A Delsarte–Yudin test of an eigenspace embedding of the Johnson graph J(8, 3) as a ground state of −r on S¹⁹

N = 56 classical particles lie on the unit sphere in ℝ²⁰, and r is the chord between two. The energy E sums −r over all 1540 pairs, and E₀ is its minimum. The candidate is the vertices of the Johnson graph J(8, 3), which is distance-regular with intersection array {15, 8, 3; 1, 4, 9}, projected on the eigenspace 1 of its adjacency matrix and normalized.

Bounds are rounded outwards (lower ones down, upper ones up). Unlike other decimals, differences from a bound (also as percentages) use its printed value, and shares of the slack are rounded so that they add up.

A vertex has 15, 30, 10 others at graph distances 1, 2, 3. The eigenvalue equation for the inner products t_i at distance i reads 15t₁ = 1, 1 + 6t₁ + 8t₂ = t₁, 4t₁ + 8t₂ + 3t₃ = t₂, so they are 1/15, −1/6, 3/10. Their squares sum to 14/5 over all vertices, which confirms the dimension 56/(14/5) = 20.

With t = x·y = 1 − r²/2, a pair has f(t) = −(2 − 2t)^(1/2). The zonal polynomials of S¹⁹ are P₁ = t, P₂ = (20t² − 1)/19, P₃ = (22t³ − 3t)/19, P₄ = (176t⁴ − 44t² + 1)/133, P₅ = (208t⁵ − 80t³ + 5t)/133, … Decimals are calculated from unrounded values, and then rounded.
t | partners n | f | P₂ | P₃ | P₄ | P₅
−1/6 | 30 | −1.527525 | −4/171 | 43/2052 | −1/1539 | −17/4617
1/15 | 15 | −1.36626 | −41/855 | −653/64125 | 5843/961875 | 0.0023301
3/10 | 10 | −1.183216 | 4/95 | −153/9500 | −137/11875 | −69/59375
So E/N = ½ Σ n f = −39.07591. The candidate's structure factors S_k = 1 + Σ n P_k are S₁ = 0, S₂ = 0, S₃ = 5621/4275, S₄ = 4088/4275, S₅ = 46214/50625, so it's a 2-design. Any configuration's S_k are sums of squares, and for h = Σ c_k P_k,
2E/N = 56c₀ − h(1) + Σ n (f − h) + Σ_(k≥1) c_k S_k.
A bound needs h ≤ f and c₁, c₂, … ≥ 0.

Interpolating f at its own −1/6, −1/6, 1/15, 1/15, 3/10, 3/10 gives Newton coefficients −1.527525, 0.6546537, 0.156354, 0.07909322, 0.06196413, 0.05689636, and h = −1.404992 + 0.7206497 P₁ + 0.181297 P₂ + 0.09436098 P₃ + 0.04252562 P₄ + 0.03638084 P₅. It proves E₀/N ≥ −39.1749, and misses the candidate by (c₃S₃ + c₄S₄ + c₅S₅)/2 ≈ 0.0990.

In an ideal 3-design, the 55 partners would have Σt = −1, Σt² = 9/5, Σt³ = −1. Gauss quadrature puts them at the roots of 175t² + 95t − 4, that is at −0.5821, 0.0393, with weights 5.08, 49.92. Let h touch f nearby. The divided differences of f at −1/2, −1/2, 0, 0 are
order 0: −1.732051, −1.732051, −1.414214, −1.414214
order 1: 0.5773503, 0.6356745, 0.7071068
order 2: 0.1166484, 0.1428646
order 3: 0.05243228
Newton's products expand as
t + 1/2 = 1/2 + P₁
(t + 1/2)² = 3/10 + P₁ + (19/20) P₂
(t + 1/2)²t = 1/20 + (17/44) P₁ + (19/20) P₂ + (19/22) P₃
So h = −1.40576 + 0.7142566 P₁ + 0.1606267 P₂ + 0.04528242 P₃. The slack f − h = (t + 1/2)²t² f⁽⁴⁾(ξ)/24 is nonnegative, like every derivative of f. Hence E₀/N ≥ (56c₀ − h(1))/2 ≈ (56 × (−1.40576) − (−0.485594))/2, and
−39.1185 ≤ E₀/N ≤ −39.0759.

These bounds differ by 0.0426, which is 9.7% of the 0.440 saved over random positions. Of the slack, 3.0% comes from t = −1/6, 0.8% from t = 1/15, 26.2% from t = 3/10 and 70.0% from S₃. The candidate is not a ground state: numerical descent reaches a verified E/N ≤ −39.1137, which is below the candidate's E/N by 0.0378, or 89% of the gap. So −39.1185 ≤ E₀/N ≤ −39.1137.

Lower degrees give −39.25 (degree 1, contacts at −0.018) and −39.135 (degree 2, contacts at −1, 0.015).